Electrons at fillings 1/6, 2/7 and 1/2 of the lowest Landau level, between two metal gates

Spin-polarized electrons on the infinite plane are confined to the lowest Landau level, with ν particles per flux quantum. Lengths are in magnetic lengths ℓ, and energies in e²/ℓ. Metal planes lie at distance 2 on both sides. The pair potential is v(r) = Σⱼ (−1)ʲ/√(r² + 16j²), summed over all integers j, with transform v̂(k) = 2π tanh(2k)/k. We bound ε, the least interaction energy per particle less the uniform mean field, in this projected model.

Bounds are rounded outwards: lower ones and their terms down, and upper ones (the trial states' energies) up. Gaps and percentages come from the printed numbers.

The guiding centres Rⱼ have a structure factor s = ⟨|Σⱼ exp(ik·Rⱼ)|²⟩/N ≥ 0, averaged over angles and without the mean density's peak. Write x = k² and [f] = ∫s f exp(−x/2) dx. A particle has on average aₘ = 2ν − 2(−1)ᵐ + [Lₘ] ≥ 0 partners of relative angular momentum m, with Laguerre's Lₘ(x). The statistics make aₘ = 0 for even m. With U = v̂/(4π), ε = ε₀ + [U]/2, where ε₀ = −½∫U exp(−x/2) dx = −0.46526, rounded down. Since s ≥ 0, any W ≤ U has [W] ≤ [U]. A certificate is a W whose moment the constraints bound from below. Interval arithmetic proves each inequality for all x > 0.

Those are the pair constraints. For three-fermion operators O, ⟨O†O + OO†⟩ ≥ 0 gives matrix conditions on the same unknowns. T2 is for a pair with odd m and a hole with angular momentum j about it, up to some m + j. Its diagonal is aₘ/4 + [ψ] ≥ 1, where ψ = 2(i!/(i + l)!) xˡ Lᵢ⁽ˡ⁾(x)² exp(−x/2), i = min(m, j) and l = |m − j|. T1 is for three particles, up to some total angular momentum, and starts with 3a₁ + a₃ ≥ 16 − 16/(3ν).

ν = 1/6. Use T2 for m = 3 and j = 5, with ψ = (1/10)x²(10 − 10x + (5/2)x² − (1/6)x³)² exp(−x/2).
W = 0.487L₀ + 0.106L₁ + 0.031L₂ + 0.00875L₃ + 0.003ψ = 0.63275 − 0.19425x + 0.05725x²/2 − 0.00875x³/6 + 0.003ψ ≤ U

x | 0.5 | 1 | 1.6 | 4 | 7.3 | 10 | 14.2
U | 0.6282 | 0.4820 | 0.3903 | 0.2498 | 0.1851 | 0.1581 | 0.1327
W | 0.5444 | 0.4667 | 0.3893 | 0.2207 | 0.1849 | 0.1034 | 0.0222

So [W] = 0.8095 − 1.2655ν + 0.106a₁ + 0.008a₃ + 0.003(a₃/4 + [ψ] − 1), and ε ≥ −0.46526 + 0.29929 = −0.16597.

ν = 2/7.
W = 0.4729L₀ + 0.0926L₁ + 0.0276L₂ + 0.0083L₃ + 0.002L₄ + 0.0003L₅ = 0.6037 − 0.1822x + 0.0675x²/2 − 0.0193x³/6 + 0.0035x⁴/24 − 0.0003x⁵/120 ≤ U

x | 0.5 | 1 | 2.2 | 4 | 7.8 | 10 | 15 | 20.1
U | 0.6282 | 0.4820 | 0.3353 | 0.2498 | 0.1790 | 0.1581 | 0.1291 | 0.1115
W | 0.5206 | 0.4522 | 0.3352 | 0.2438 | 0.1770 | 0.1484 | 0.0926 | 0.0571

So [W] = 0.8026 − 1.2074ν + 0.0926a₁ + 0.0083a₃ + 0.0003a₅, and ε ≥ −0.46526 + 0.22881 = −0.23645.

ν = 1/2. Use T2 for m = 1 and j = 4, with ψ = (1/12)x³(4 − x)² exp(−x/2). The optimum with pair constraints alone violates it, with a₁/4 + [ψ] = 0.565.
W = 0.4196L₀ + 0.081125L₁ + 0.0117L₂ + 0.0252L₃ + 0.0221ψ = 0.537625 − 0.180125x + 0.0873x²/2 − 0.0252x³/6 + 0.0221ψ ≤ U

x | 0.5 | 1 | 2 | 2.9 | 4 | 5.4 | 7 | 10
U | 0.6282 | 0.4820 | 0.3511 | 0.2930 | 0.2498 | 0.2151 | 0.1890 | 0.1581
W | 0.4601 | 0.4070 | 0.3401 | 0.2927 | 0.2467 | 0.2146 | 0.1467 | −0.6519

So [W] = 0.268825 + 0.0221(a₁/4 + [ψ] − 1) + 0.0252(3a₁ + a₃ − 16/3), and ε ≥ −0.46526 + 0.13441 = −0.33085.

Upper bounds come from Hartree–Fock states. Uniform occupation gives νε₀, and each density wave adds its direct energy less its exchange. Laughlin's 1/p state has aₘ = 0 for m < p, so its energy is at most the largest that the constraints then allow. Each crystal starts as named and is iterated towards self-consistency, which changes its pattern where marked.

State | ν = 1/6 | ν = 2/7 | ν = 1/2
uniform occupation | −0.0775 | −0.1329 | −0.2326
stripes | −0.1320 (period 4.9) | −0.1971 (period 4.2) | −0.2853 (period 3.9)
triangular Wigner crystal | −0.1494 | −0.2165 | −0.2908
triangular crystal of 2-particle bubbles | −0.1417 (relaxed to a honeycomb) | −0.1720 | −0.2828
Laughlin fluid | −0.1166 (1/5 with quasiholes) | −0.1754 (1/3 with quasiholes) | –
domains of Laughlin's 1/3 and 2/3 | – | – | −0.2482

Optimized lower bounds follow, first from the pair constraints up to a given m, and last with one group of them left out.

Constraints | ν = 1/6 | ν = 2/7 | ν = 1/2 | Time
s ≥ 0 alone | −0.4653 | −0.4653 | −0.4653 | –
m ≤ 1 | −0.1974 | −0.2524 | −0.3404 | 0.03 s
m ≤ 3 | −0.1654 | −0.2372 | −0.3404 | 0.03 s
m ≤ 5 | −0.1570 | −0.2363 | −0.3404 | 0.04 s
m ≤ 7 | −0.1548 | −0.2359 | −0.3364 | 0.05 s
m ≤ 11 | −0.1544 | −0.2356 | −0.3362 | 0.06 s
m ≤ 15 | −0.1544 | −0.2355 | −0.3362 | 0.09 s
m ≤ 19 | −0.1543 | −0.2354 | −0.3362 | 0.1 s
pairs and T1 to 15 | −0.1543 | −0.2354 | −0.3217 | 0.2 s
pairs and T2 to 4 | −0.1543 | −0.2354 | −0.3349 | 0.1 s
pairs and T2 to 10 | −0.1542 | −0.2318 | −0.3171 | 0.3 s
pairs and T1 to 15 and T2 to 16 | −0.1541 | −0.2302 | −0.3161 | 1.3 s
m ≤ 19 without the statistics' zeros | −0.1543 | −0.2360 | −0.3398 | –
m ≤ 19 without aₘ ≥ 0 | −0.2503 | −0.2810 | −0.3363 | –

With gaps relative to the best trial state's gain over uniform occupation:
At ν = 1/6, −0.1541 ≤ ε ≤ −0.1494 (6.5%); T1 and T2 close 4.1% of the gap that pairs leave.
At ν = 2/7, −0.2302 ≤ ε ≤ −0.2165 (16%); T1 and T2 close 28% of the gap that pairs leave.
At ν = 1/2, −0.3161 ≤ ε ≤ −0.2908 (43%); T1 and T2 close 44% of the gap that pairs leave.

The first amplitudes at the relaxations' optima are uncertified, and 0 means under 0.0005.

m | 1 | 3 | 5 | 7
pseudopotential Vₘ | 0.170 | 0.0495 | 0.0212 | 0.0106
ν = 1/6: aₘ with pair constraints | 0 | 0 | 0 | 0
with T1 and T2 | 0 | 0 | 0 | 0
in the best trial state | 0.002 | 0.05 | 0.29 | 0.81
ν = 2/7: aₘ with pair constraints | 0 | 0 | 2.73 | 3.58
with T1 and T2 | 0 | 0.55 | 2.50 | 1.23
in the best trial state | 0.13 | 0.90 | 1.80 | 1.74
ν = 1/2: aₘ with pair constraints | 0.17 | 4.64 | 1.58 | 0
with T1 and T2 | 0.71 | 3.20 | 2.04 | 1.26
in the best trial state | 1.17 | 2.58 | 1.99 | 1.50